Entropy of the three-species Widom–Rowlinson gas on the edge-decorated diamond lattice

The infinite edge-decorated diamond lattice has sites A to F in each cell (x,y,z). The bonds are A–B, A–F(0,0,−1), B–C, B–D, B–E(−1,0,0), C–F(0,−1,0), D–F, E–F and their translates, where a bare letter means cell 0. Each site is empty (0, with n = 0) or holds a particle a, b or c (n = 1). cᵢⱼ is 1 for two particles of different species and otherwise 0. The Boltzmann weight has a factor (1 − cᵢⱼ) for each bond. Z sums these weights on a box of N sites with free boundaries. Bound p = lim (ln Z)/N, the entropy per site.

Bounds are rounded outwards (lower ones down, upper ones up), and the gaps between them come from the printed numbers.

Give the states 0, a, b, c independent probabilities (1/4, 1/4, 1/4, 1/4) on A, C, D and E; (1, 0, 0, 0) on B and F, which breaks no exclusion. No state has an entropy above p, so p ≥ 0.9241.

Order the sites by z, then y, then x, then letter, and write the weight as a product of one factor W per site, which depends on that site and on a few earlier ones, its shield. Summing over the last site turns its W into a number R(shield), and so on backwards, so each site multiplies Z by between min R and max R. Moving a positive factor from some sites in one W to their translates in another leaves p unchanged, and can make R more even. Each site is numbered 0, and its shield 1, 2, … is the first k of its list, but always includes those before the semicolon, with which it interacts.
A: F(0,0,−1); E(−1,0,0), F(0,−1,0), F(1,−1,0), F(0,1,−1), F(1,0,−1)
B: A, E(−1,0,0); F(0,−1,0), F(1,−1,0), F(0,1,−1), F(1,0,−1)
C: B, F(0,−1,0);
D: B; F(1,−1,0), F(0,1,−1), F(1,0,−1), F(−1,0,0), F(1,1,−1)
E: D, F(1,−1,0), F(1,0,−1), F(0,1,−1), F(1,1,−1), F(2,−1,0)
F: E, D; F(0,1,−1), F(−1,0,0), F(1,−1,0), F(0,2,−1)
Shield states are listed up to permuting the species. States that break an exclusion within the shield cannot occur, and are left out.

With nothing moved, only the sites that interact with site 0 matter.
A: W = (1 − c₀₁), so R(0) = 4, R(a) = 2.
B: W = (1 − c₀₁)(1 − c₀₂), so R(00) = 4, R(0a) = R(a0) = R(aa) = 2, R(ab) = 1.
C: W = (1 − c₀₁)(1 − c₀₂), so R(00) = 4, R(0a) = R(a0) = R(aa) = 2, R(ab) = 1.
D: W = (1 − c₀₁), so R(0) = 4, R(a) = 2.
E: W = 1, and R = 4 always.
F: W = (1 − c₀₁)(1 − c₀₂), so R(00) = 4, R(0a) = R(a0) = R(aa) = 2, R(ab) = 1.
Hence 2 × 1 × 1 × 2 × 4 × 1 ≤ e^(6p) ≤ 4 × 4 × 4 × 4 × 4 × 4, and 0.462 ≤ p ≤ 1.387.

At k = 0, move factors from 1 of A to 0 of F; 1 of B to 0 of A; 2 of B to 0 of E; 1 of C to 0 of B; 2 of C to 0 of F; 1 of D to 0 of B; 2 of F to 0 of D and 1 of F to 0 of E.
A: W = (1 − c₀₁) · 2^n₁ · (7/8)^n₀, so R(0) = 1 + 3×7/8 = 29/8, R(a) = 2 + 7/4 = 15/4.
B: W = (1 − c₀₁)(1 − c₀₂) · (8/7)^n₁ · (5/4)^n₂ · (1/2)^(2n₀), so R(00) = 1 + 3×1/4 = 7/4, R(0a) = 5/4 + 5/16 = 25/16, R(a0) = R(ab) = 8/7 + 2/7 = 10/7, R(aa) = 10/7 + 5/14 = 25/14.
C: W = (1 − c₀₁)(1 − c₀₂) · 2^(n₁ + n₂), so R(aa) = 2×4 = 8, and otherwise R = 4.
D: W = (1 − c₀₁) · 2^n₁ · (7/8)^n₀, so R(0) = 1 + 3×7/8 = 29/8, R(a) = 2 + 7/4 = 15/4.
E: W = (4/5)^(2n₀), and R = 1 + 3×16/25 = 73/25 always.
F: W = (1 − c₀₁)(1 − c₀₂) · (1/2)^(2n₀) · (8/7)^n₂ · (5/4)^n₁, so R(00) = 1 + 3×1/4 = 7/4, R(0a) = R(ab) = 8/7 + 2/7 = 10/7, R(a0) = 5/4 + 5/16 = 25/16, R(aa) = 10/7 + 5/14 = 25/14.
Hence 29/8 × 10/7 × 4 × 29/8 × 73/25 × 10/7 ≤ e^(6p) ≤ 15/4 × 25/14 × 8 × 15/4 × 73/25 × 25/14, and 0.957 ≤ p ≤ 1.160.

At k = 3, move factors from 1 of A to 0 of F; 2 of B to 0 of E; 1 of C to 0 of B; 2 of C to 0 of F; 1 of D to 0 of B; 2 of F to 0 of D; 1 of F to 0 of E and 1,2 of C to 0,3 of B.
A: W = (1 − c₀₁) · 2^n₁, and R = 4 always.
B: W = (1 − c₀₁)(1 − c₀₂) · (4/3)^n₂ · (1/2)^(c₀₃ + 2n₀ − n₀n₃), so R(000) = 1 + 3×1/4 = 7/4, R(00a) = R(0aa) = R(aaa) = 1 + 1/2 + 2×1/4 = 2, R(a00) = R(a0b) = 1 + 1/4 = 5/4, R(a0a) = 1 + 1/2 = 3/2, R(ab0) = R(aba) = R(abb) = R(abc) = 4/3, and otherwise R = 5/3.
C: W = (1 − c₀₁)(1 − c₀₂) · 2^(c₁₂ + n₁ − n₁n₂ + n₂), and R = 4 always.
D: W = (1 − c₀₁) · 2^n₁ · (7/8)^n₀, so R(000) = R(00a) = R(0a0) = R(0aa) = R(0ab) = 1 + 3×7/8 = 29/8, and otherwise R = 15/4.
E: W = (3/4)^n₀ · (4/5)^n₀, and R = 1 + 3×3/5 = 14/5 always.
F: W = (1 − c₀₁)(1 − c₀₂) · (1/2)^(2n₀) · (8/7)^n₂ · (5/4)^n₁, so R(000) = R(00a) = 1 + 3×1/4 = 7/4, R(a00) = R(a0a) = R(a0b) = 5/4 + 5/16 = 25/16, R(aa0) = R(aaa) = R(aab) = 10/7 + 5/14 = 25/14, and otherwise R = 10/7.
Hence 4 × 5/4 × 4 × 29/8 × 14/5 × 10/7 ≤ e^(6p) ≤ 4 × 2 × 4 × 15/4 × 14/5 × 25/14, and 0.944 ≤ p ≤ 1.067.

Next, arbitrary moved factors are optimized for each side separately, the lower one by a local search. The upper bound is then the Markov entropy decomposition, which replaces the entropy per site by that of a site given its shield. Gaps are relative to Δ ≈ 0.988, the midpoint of the best bounds.
k | shield states | p ≥ | p ≤ | gap/Δ | time
0 | 20 | 0.968 | 1.071 | 10% | 0.2 s
1 | 21 | 0.977 | 1.038 | 6.2% | 0.2 s
2 | 30 | 0.984 | 1.014 | 3.0% | 0.2 s
3 | 80 | 0.98764 | 0.98832 | 0.069% | 0.3 s
4 | 260 | 0.98782 | 0.98804 | 0.022% | 0.5 s
5 | 940 | 0.98783 | 0.98795 | 0.012% | 1 s
6 | 3,580 | 0.987846 | 0.987880 | 0.0034% | 9 s

The Bethe approximation, 0.987856, is not excluded by the bounds. At k = 4, the upper bound is 1.387 with nothing moved, 1.0704 with one-site factors, 0.98950 with pairs and 0.98804 with triples, as with all factors.

The local distribution that attains the k = 6 upper bound has, uncertified, ⟨nᵢ⟩ = 0.500, against 0.500 in the product state. With an added weight w^(nᵢ) for each site, w = 50/51 gives p ≤ 0.978004 and w = 51/50 gives p ≤ 0.997809. As p is convex in ln w, with slope ⟨nᵢ⟩, chords to p ≥ 0.987846 prove 0.4970 ≤ ⟨nᵢ⟩ ≤ 0.5032, averaged over sites.